Ground-state bootstrap of an anharmonic well in a magnetic field

A spinless particle of unit mass and charge moves in ℝ², with ħ = 1, in a uniform field B = 4 across the plane. H = ½(p − A)² + V, with A = ½B(−y, x) and
  V = 3(x² + y²) − (x² + y²)² + 0.25x²y² + 0.5(x² + y²)³.
Bound the ground energy E₀ on both sides.

Bounds, including those on V and trial energies, are rounded outwards (lower ones down, upper ones up). Widths and growth factors come from the printed numbers.

Expanded,
  H = 0.5p_x² + 0.5p_y² − 2xp_y + 2yp_x + 0.5x⁶ + 1.5x⁴y² + 1.5x²y⁴ + 0.5y⁶ − x⁴ − 1.75x²y² − y⁴ + 5x² + 5y².
Means are averaged over the symmetries (x, y) → (−x, −y); y → −y with complex conjugation; (x, y) → (y, −x). The equations of motion are
  i[H, x] = p_x + 2y
  i[H, y] = p_y − 2x
  i[H, p_x] = 2p_y − 3x⁵ − 6x³y² − 3xy⁴ + 4x³ + 3.5xy² − 10x
  i[H, p_y] = −2p_x − 3x⁴y − 6x²y³ − 3y⁵ + 3.5x²y + 4y³ − 10y
and stationarity gives
  O = xp_x: ⟨p_x²⟩ + 2⟨xp_y⟩ + 2⟨yp_x⟩ − 3⟨x⁶⟩ − 6⟨x⁴y²⟩ − 3⟨x²y⁴⟩ + 4⟨x⁴⟩ + 3.5⟨x²y²⟩ − 10⟨x²⟩ = 0
  O = yp_y: ⟨p_y²⟩ − 2⟨xp_y⟩ − 2⟨yp_x⟩ − 3⟨x⁴y²⟩ − 6⟨x²y⁴⟩ − 3⟨y⁶⟩ + 3.5⟨x²y²⟩ + 4⟨y⁴⟩ − 10⟨y²⟩ = 0
No operator lowers the ground energy, so ⟨O†[H, O]⟩ ≥ 0:
  O = x − iy: −⟨xp_y⟩ + ⟨yp_x⟩ + 2⟨x²⟩ + 2⟨y²⟩ + 1 ≥ 0
  O = p_x + ip_y: −2⟨p_x²⟩ − 2⟨p_y²⟩ + 3⟨x⁵p_y⟩ − 3⟨x⁴yp_x⟩ + 6⟨x³y²p_y⟩ − 6⟨x²y³p_x⟩ + 3⟨xy⁴p_y⟩ − 3⟨y⁵p_x⟩ − 4⟨x³p_y⟩ + 3.5⟨x²yp_x⟩ − 3.5⟨xy²p_y⟩ + 4⟨y³p_x⟩ + 10⟨xp_y⟩ − 10⟨yp_x⟩ + 9⟨x⁴⟩ + 18⟨x²y²⟩ + 9⟨y⁴⟩ − 7.75⟨x²⟩ − 7.75⟨y²⟩ + 10 ≥ 0
  O = p_x − ip_y: 2⟨p_x²⟩ + 2⟨p_y²⟩ − 3⟨x⁵p_y⟩ + 3⟨x⁴yp_x⟩ − 6⟨x³y²p_y⟩ + 6⟨x²y³p_x⟩ − 3⟨xy⁴p_y⟩ + 3⟨y⁵p_x⟩ + 4⟨x³p_y⟩ − 3.5⟨x²yp_x⟩ + 3.5⟨xy²p_y⟩ − 4⟨y³p_x⟩ − 10⟨xp_y⟩ + 10⟨yp_x⟩ + 9⟨x⁴⟩ + 18⟨x²y²⟩ + 9⟨y⁴⟩ − 7.75⟨x²⟩ − 7.75⟨y²⟩ + 10 ≥ 0
  O = p_x − ix: −⟨p_x²⟩ + 2⟨xp_y⟩ − 2⟨yp_x⟩ − 3⟨x⁶⟩ − 6⟨x⁴y²⟩ − 3⟨x²y⁴⟩ + 11.5⟨x⁴⟩ + 12.5⟨x²y²⟩ + 1.5⟨y⁴⟩ − 16⟨x²⟩ − 1.75⟨y²⟩ + 5.5 ≥ 0
  O = p_y − iy: −⟨p_y²⟩ + 2⟨xp_y⟩ − 2⟨yp_x⟩ − 3⟨x⁴y²⟩ − 6⟨x²y⁴⟩ − 3⟨y⁶⟩ + 1.5⟨x⁴⟩ + 12.5⟨x²y²⟩ + 11.5⟨y⁴⟩ − 1.75⟨x²⟩ − 16⟨y²⟩ + 5.5 ≥ 0
Products of x and p are Weyl-ordered.

The lowest Landau level and V ≥ −0.001, which a sum of squares proves, give E₀ ≥ 1.999. With mixed moments, H equals 3 + v†Gv, where the positive pivots of G's Gaussian elimination show that it is a sum of squares:
  v = (p_y, ip_x, iy³, ix²y, x³, iy, x), G = [0.5, −0.34, 0.04, 0.08, 0, −1.5, −1; −0.34, 0.5, 0, 0, −0.08, 1, 1.5; 0.04, 0, 0.5, 0.75, −0.01, −0.5, 0; 0.08, 0, 0.75, 1.5, −0.02, −0.875, 0.01; 0, −0.08, −0.01, −0.02, 0.5, 0.01, −0.5; −1.5, 1, −0.5, −0.875, 0.01, 4.88, 2.9; −1, 1.5, 0, 0.01, −0.5, 2.9, 4.68], pivots ≈ 0.50, 0.27, 0.49, 0.37, 0.48, 0.078, 0.022
So E₀ ≥ 3.

By themselves, squares O†O with O above weight 3 add nothing, since their leading terms can't cancel. They count in the rows that impose both ⟨O†O⟩ ≥ 0 and ⟨O†[H, O]⟩ ≥ 0. The weights are 1 for x and y and 3 for each momentum. The table has the least and greatest ⟨H⟩ that the constraints allow, for all O up to a weight, from exactly checked semidefinite duals. The width between them is relative to E₀ − min V ≈ 3.06.

constraints | free moments | lower | upper | width | seconds
squares only | 9 | 3.025 | none | — | 0.02
both, weight 3 | 11 | 3.025 | 3.19 | 0.054 | 0.06
both, weight 4 | 18 | 3.0554 | 3.087 | 0.010 | 0.1
both, weight 5 | 28 | 3.060609 | 3.06142 | 2.7×10⁻⁴ | 0.2
both, weight 6 | 37 | 3.0606663 | 3.0606735 | 2.4×10⁻⁶ | 0.8
both, weight 7 | 52 | 3.06066772 | 3.06066775 | 9.8×10⁻⁹ | 2

A trial state with 46 oscillator states a mode gives E₀ ≤ 3.06066773. With constraints left out at weight 4, each bound's distance from the opposite end of the best interval, [3.06066772, 3.06066773], grows by the factor in brackets:

restriction | lower | upper
momenta appear in no product | 3.025 (×6.8) | 3.19 (×4.9)
no O above weight 3 mixes variables | 3.028 (×6.2) | 3.18 (×4.5)
⟨O†[H, O]⟩ ≥ 0 only to weight 3, stationarity kept | 3.025 (×6.8) | 3.121 (×2.3)
⟨O†O⟩ only to weight 3 | 3.025 (×6.8) | 3.19 (×4.9)

With ⟨H⟩ at most the trial state's energy, the constraints bound other means, beside uncertified values.

mean of | certified at weight 4 | an optimum with squares only
L = xp_y − yp_x | [−0.0009, 0.0072] | 0 within 10⁻⁴
x² + y² | [0.3265, 0.3305] | 0.34
(x² + y²)² | [0.211, 0.230] | 0.23

The trial states (x + iy)ᵐ exp(−(x² + y²)/4v) have energies
  m = 0: 0.25/v + 10v − 7.75v² + 24v³ ≤ 3.063 at v = 0.16
  m = 1: 0.5/v − 2 + 20v − 23.25v² + 96v³ ≤ 4.124 at v = 0.16
At B = 0, weight 4 and a trial state put the ground energy in [2.310, 2.324], so the diamagnetic shift is in [0.7366, 0.7507]. In other fields, at weight 4:

B | E₀ | ⟨xp_y − yp_x⟩
2 | [2.516, 2.563] | [−0.005, 0.026]
6 | [3.791, 3.810] | [−0.001, 0.029]
8 | [4.629, 4.641] | [−0.001, 0.024]